Two-sided bounds for a Dirac particle in the Yukawa potential

In the continuum in three dimensions (ħ = c = 1, unit mass), the radial Dirac equations are G′ + κG/r = (1 + E − V)F and F′ − κF/r = (1 − E + V)G, with V = −0.3e^(−0.005r)/r. The less singular solution is taken at r = 0. Bound the lowest level above −1 for κ = −1 (1s1/2), κ = −2 (2p3/2) and κ = 1 (2p1/2). Errors are relative to the binding energy 1 − E.

Bounds are rounded outwards (lower ones down, upper ones up). Errors come from the printed numbers.

Eliminating F shows that Q = ∫[(G′ + κG/r)²/(1 + E − V) + (1 − E + V)G²] dr vanishes on an eigenfunction. Its denominator is positive for E > −1, as V ≤ 0. Completing the square with any guess y(r) for −F/G gives Q ≥ ∫(1 + y²)(L − E)G² dr, where L = V + (1 − y² + y′ − 2κy/r)/(1 + y²). So E ≥ inf L. Since Q falls as E rises, any G with Q < 0 at a trial energy under 1 puts a level below it (Talman's minimax). Averages are taken in G². From a simple start, and with coefficients from convex optimization, each step adds the term that does best and can be rounded and proved in interval arithmetic, with near ties going to the shorter formula. A few of the others, picked by rank, are compared with it, using unrounded and uncertified optima. The tables give L at a few radii, the lower bound's error, and the time to round and prove it. Errors are measured from the middle of a validated node count's interval.

Take κ = −1 (1s1/2). As V ≥ −0.3/r, E ≥ √(1 − 0.3²) ≥ 0.9539 (3.4%).
1. With y = 0.1536, L = V + (0.97640704 + 0.3072/r)/1.02359296 ≥ 0.9539, tightest at r = ∞.
2. Adding 1/(20 + r) removes 94% of the error. That gain would be 99% as large with e^(−0.05r) and 24% with r/√(0.25 + r²). With y = 0.1511 + 0.056/(20 + r), y′ + 2y/r = 0.3022/r + 0.056(40 + r)/(r(20 + r)²) and L ≥ 0.955324, tightest at r ≈ 3.0.
3. Adding r e^(−0.05r) removes 97% of the error. That gain would be 99% as large with e^(−0.1r) and 30% with r/(0.25 + r²). With y = 0.15099 + 0.05092/(20 + r) + 0.00012r e^(−0.05r), y′ + 2y/r = 0.30198/r + 0.05092(40 + r)/(r(20 + r)²) + 0.000006(60 − r)e^(−0.05r) and L ≥ 0.9554183, tightest at r ≈ 4.6.
A node count gives 0.955421220 < E < 0.955421221.
step | L(0.7) | L(2.1) | L(4.3) | L(7.7) | L(10) | error | time
1 | 0.9556 | 0.9555 | 0.9554 | 0.9554 | 0.9554 | 3.4% | 20 ms
2 | 0.955868 | 0.955349 | 0.955351 | 0.955482 | 0.955569 | 0.22% | 0.1 s
3 | 0.9554194 | 0.9554194 | 0.9554184 | 0.9554221 | 0.9554309 | 0.0066% | 0.2 s
G = r e^(−0.31r) has ⟨V⟩ ≈ −0.09151795 and ⟨0.31²/(1.955502 − V)⟩ ≈ 0.04701918, whose sum is below −0.044498, so E ≤ 0.955502 (0.18%). G = r^0.95 e^(−0.299r) has ⟨V⟩ ≈ −0.0929390426 and ⟨(0.05/r + 0.299)²/(1.9554219 − V)⟩ ≈ 0.0483608597, whose sum is below −0.0445781, so E ≤ 0.9554219 (0.0015%). The Schrödinger equation gives about 0.95648, rest mass included, which these bounds exclude even without the node count.

Take κ = −2 (2p3/2). As V ≥ −0.3/r, E ≥ √(1 − (0.3/2)²) ≥ 0.98868 (15%).
1. With y = 0.0755, L = V + (0.99429975 + 0.302/r)/1.00570025 ≥ 0.98866, tightest at r = ∞.
2. Adding 1/(50 + r) removes 96% of the error. That gain would be 99% as large with e^(−0.02r). With y = 0.0706 + 0.3/(50 + r), y′ + 4y/r = 0.2824/r + 0.3(200 + 3r)/(r(50 + r)²) and L ≥ 0.990062, tightest at r ≈ 13.
3. Adding r/(2500 + r²) removes 96% of the error. That gain would be 99.9% as large with r e^(−0.02r). With y = 0.0704 + 0.258/(50 + r) + 0.1603r/(2500 + r²), y′ + 4y/r = 0.2816/r + 0.258(200 + 3r)/(r(50 + r)²) + 0.1603(12500 + 3r²)/(2500 + r²)² and L ≥ 0.9901237, tightest at r ≈ 9.0 and 25.
A node count gives 0.9901259635 < E < 0.9901259637.
step | L(4) | L(9.2) | L(15) | L(24) | L(40) | error | time
1 | 0.99022 | 0.99016 | 0.99013 | 0.99009 | 0.99003 | 15% | 20 ms
2 | 0.990567 | 0.990098 | 0.990068 | 0.990148 | 0.990303 | 0.65% | 0.1 s
3 | 0.9901497 | 0.9901238 | 0.9901255 | 0.9901238 | 0.9901409 | 0.023% | 0.3 s
G = r² e^(−0.15r) has ⟨V⟩ = −291600/13845841 ≈ −0.021060476 and ⟨0.15²/(1.9901274 − V)⟩ ≈ 0.011187874, whose sum is below −0.0098726, so E ≤ 0.9901274 (0.015%). G = r^1.97 e^(−0.149r) has ⟨V⟩ ≈ −0.02125051312 and ⟨(0.03/r + 0.149)²/(1.99012599 − V)⟩ ≈ 0.01137650132, whose sum is below −0.00987401, so E ≤ 0.99012599 (0.00027%).

Take κ = 1 (2p1/2).
1. With y = −2.86 + 2.9338r/(0.5 + r), y′ − 2y/r = 5.72/r − 5.8676(1 + 4r)/(1 + 2r)² and L ≥ 0.98916, tightest at r ≈ 9.1 and ∞.
2. Adding 1/(10 + r) removes 83% of the error. That gain would be 98% as large with r/(20 + r). With y = −3.23 + 3.3017r/(0.5 + r) + 0.326/(10 + r), y′ − 2y/r = 6.46/r − 6.6034(1 + 4r)/(1 + 2r)² − 0.326(20 + 3r)/(r(10 + r)²) and L ≥ 0.98974, tightest at r ≈ 4.5 and 15.
3. Adding r/√(25 + r²) removes 65% of the error. That gain would be 75% as large with r e^(−0.02r). With y = −3.6 + 3.741r/(0.5 + r) + 0.587/(10 + r) − 0.0695r/√(25 + r²), y′ − 2y/r = 7.2/r − 7.482(1 + 4r)/(1 + 2r)² − 0.587(20 + 3r)/(r(10 + r)²) + 0.0695(25 + 2r²)/(25 + r²)^(3/2) and L ≥ 0.989818, tightest at r ≈ 6.9 and 16.
A node count gives 0.98985952 < E < 0.98985953.
step | L(4) | L(8.8) | L(15) | L(23) | L(40) | error | time
1 | 0.99356 | 0.98917 | 0.98946 | 0.98978 | 0.99006 | 6.9% | 0.2 s
2 | 0.98978 | 0.98982 | 0.98975 | 0.98982 | 0.99006 | 1.2% | 0.4 s
3 | 0.989957 | 0.989830 | 0.989819 | 0.989853 | 0.990038 | 0.41% | 0.5 s
G = r² e^(−0.16r) has ⟨V⟩ ≈ −0.02255681 and ⟨(3/r − 0.16)²/(1.98988 − V)⟩ ≈ 0.01243584, whose sum is below −0.01012, so E ≤ 0.98988 (0.20%). G = r^1.89 e^(−0.148r) has ⟨V⟩ ≈ −0.022050705 and ⟨(2.89/r − 0.148)²/(1.9898614 − V)⟩ ≈ 0.011912044, whose sum is below −0.0101386, so E ≤ 0.9898614 (0.018%).

Without the node counts, the best bounds above put E(−2) − E(−1) between 0.0347018 and 0.0347077, and E(1) − E(−2) between −0.000308 and −0.000262, which fixes the sign of this spin–orbit splitting.